A band-filling lower bound for the attractive Hubbard model on the dimerized chain at n = 7/8

Spin-½ electrons move on an infinite one-dimensional lattice with sites A and B in each cell. Each cell's bonds, with the far end's cell offset in brackets, are of two types:
  α (strong): A–B, with t = 1
  β (weak): B–A(1), with t = 0.3
Each site has two bonds.

  H = −Σ_bonds t T_ij + Σ_sites U d_i,

with T_ij = Σ_σ (c†_iσ c_jσ + h.c.), n_i = n_i↑ + n_i↓ and d_i = n_i↑ n_i↓. Here U = −8. There are n = 7/8 electrons per site, or 7/4 per cell, and e is the ground-state energy per site. How well does Pauli's principle for the Hubbard operators bound e?

Bounds are rounded outwards (lower ones down, upper ones up). Gaps and percentages come from the printed numbers.

All sites are equivalent, so a ground state averaged over lattice symmetries and spin rotations has ⟨n_iσ⟩ = 7/16. Split c_σ into ξ_σ = c_σ(1 − n_−σ) and η_σ = c_σ n_−σ. Their mean anticommutators are 9/16 and 7/16, with no cross term. On a site Σ_σ η†η = 2d and ξ†η = 0, so for any μ and λ, H − μN is a quadratic form in (ξ, η). Each level ε of the hopping matrix gives it the block [[ε − μ, ε − λ], [ε − λ, ε − μ − 4]]. Since 0 ≤ A†A ≤ {A, A†} for any sum A of these operators, the matching block of occupations lies between 0 and diag(9/16, 7/16). Its least energy f is the sum of the negative eigenvalues of that diagonal matrix times the form's block. They solve E² − τE + D = 0, with τ the product's trace and D its determinant. With both spins,
  e ≥ 0.875μ + 2 avg f(ε),
where avg is the mean over the levels.

At wave number k the levels solve ε² − 1.09 − 0.6 cos k = 0. Let w sum the products of t over the walks of j steps from A to each site. By j:
    1: 1 on B; 0.3 on B(−1). Σw² = 1.09.
    2: 1.09 on A; 0.3 on A(−1), A(1). Σw² = 1.3681.
    3: 1.18 on B; 0.627 on B(−1); 0.3 on B(1); 0.09 on B(−2). Σw² = 1.883629.
    4: 1.3681 on A; 0.654 on A(−1), A(1); 0.09 on A(−2), A(2). Σw² ≈ 2.7433.
    5: 1.5643 on B; 1.06443 on B(−1); 0.681 on B(1); 0.2862 on B(−2); 0.09 on B(2); 0.027 on B(−3). Σw² ≈ 4.1345.
The moment M_j = avg ε^j is (−1)^j w at the start, and M_2j = Σw². So M_2 = 1.09, M_4 = 1.3681, M_6 = 1.883629 and M_8 ≈ 2.7433, and odd ones vanish. Numbers marked ≈ are rounded from exact fractions, which the later steps use.

A site's |t| add up to 1.3, so x = ε/1.3 lies in [−1, 1], and any polynomial p(x) ≤ f there gives a bound. It suffices that p ≤ 0, p ≤ τ and p² − τp + D ≥ 0, which exact root isolation confirms. The mean of x^j is M_j/1.3^j, shown rounded where it is long.
  μ = −3.1, λ = 0: τ = ε + 1.35, D = (693/1280)ε − 17577/25600, p = −0.177x² + 0.577x − 0.401, and −2.7125 + 2(−0.401 − 0.177 × 109/169) gives e ≥ −3.7429.
  μ = −3.1, λ = −0.1: τ = ε + 1.35, D = (63/128)ε − 441/640, p = 0.011x⁴ + 0.014x³ − 0.188x² + 0.541x − 0.397, and −2.7125 + 2(−0.397 − 0.188 × 109/169 + 0.011 × 0.47901) gives e ≥ −3.7385.
For the last, with each entry rounded from its exact value:
ε | τ | D | roots | f | p
−1.3 | 0.050 | −1.329 | −1.128, 1.178 | −1.128 | −1.129
−0.975 | 0.375 | −1.169 | −0.910, 1.285 | −0.910 | −0.911
−0.65 | 0.700 | −1.009 | −0.714, 1.414 | −0.714 | −0.716
−0.325 | 1.025 | −0.849 | −0.542, 1.567 | −0.542 | −0.544
0 | 1.350 | −0.689 | −0.395, 1.745 | −0.395 | −0.397
0.325 | 1.675 | −0.529 | −0.272, 1.947 | −0.272 | −0.273
0.65 | 2.000 | −0.369 | −0.170, 2.170 | −0.170 | −0.171
0.975 | 2.325 | −0.209 | −0.087, 2.412 | −0.087 | −0.088
1.3 | 2.650 | −0.049 | −0.018, 2.668 | −0.018 | −0.019

Upper bounds come from trial states. Uncorrelated sites, filled at random so as to minimize just the on-site terms, have energy −3.5. A BCS state (on-site pair amplitudes up to 0.45, densities that differ by up to 0.96 on equivalent sites) gives e ≤ −3.632891. Matrix-product states of bond dimension 16, 40 and 100 give e ≤ −3.713854, −3.713875 and −3.713876. A gap is the distance from a lower bound to −3.713876, relative to the energy −3.5 + 3.713876 = 0.213876 gained over the uncorrelated sites.

Higher degrees use longer walks:
highest degree allowed | μ | λ | lower bound | gap | seconds
2 | −3.1 | 0 | −3.742820 | 14% | 0.3
4 | −3.1 | −0.1 | −3.738471 | 11% | 0.2
6 | −3.1 | −0.1 | −3.738247 | 11% | 0.3
8 | −3.13 | −0.08 | −3.735943 | 10% | 0.4
12 | −3.13 | −0.08 | −3.735940 | 10% | 0.3
16 | −3.13 | −0.08 | −3.735938 | 10% | 0.5
24 | −3.13 | −0.08 | −3.735936 | 10% | 1

Bounding the two parts of H separately gives −0.934198 for the free band (at degree 24) and −3.5 for the on-site term, or −4.434198 together, a gap of 337%. The table's last row closes 97% of that. With λ = μ, so that no multiple of ξ†η = 0 is added to H − μ Σ c†c, degree 24 gives −3.979493 in place of −3.735936.

Anderson's bound instead spreads one cell of H − μN over equivalent terms of an operator h on the sites A0 B0 A1 B1 A2 B2, numbered from 1, and takes its lowest level over all particle numbers. Sites are named by position, so B1 is site B of cell 1. The best weights, at μ = −4.225, round to
  h = −0.353(T_12 + T_56)/2 − 0.647 T_34 − 0.3(T_23 + T_45)/2 + 0.072(d_1 + d_6)/2 − 5.709(d_2 + d_5)/2 − 10.363(d_3 + d_4)/2 + 0.04(n_1 + n_6)/2 + 2.934(n_2 + n_5)/2 + 5.476(n_3 + n_4)/2.
With 0, 1, 2, … electrons the lowest levels are about 0.000, −0.001, −0.027, −0.027, −0.035, −0.031, −0.035, 0.05, 0.13, 0.21, 0.29, 0.82, 0.90. The proved minimum gives e ≥ [−0.034905 − 4.225 × 1.75]/2 ≥ −3.714328. A separate certificate, not shown, has less rounded coefficients, and its own minimum over all particle numbers gives −3.714249.
Below, U varies, and new upper bounds are from mean-field states.
U | separate parts | degree 24 | cluster | upper bound
−2 | −1.809198 | −1.486032 | −1.445947 | −1.366784
−4 | −2.684198 | −2.166444 | −2.128329 | −2.014253
−8 | −4.434198 | −3.735936 | −3.714249 | −3.713876
−16 | −7.934198 | −7.121062 | −7.111479 | −7.065559
−32 | −14.934198 | −14.060504 | −14.056337 | −14.031537
The cluster beats the degree-24 bound in every row.

Result: −3.714249 ≤ e ≤ −3.713876, a gap of 0.17%. The lower bound comes from the separate certificate for the cluster. The best mean-field energy found, −3.632891, is too high by 0.080985 to 0.081358.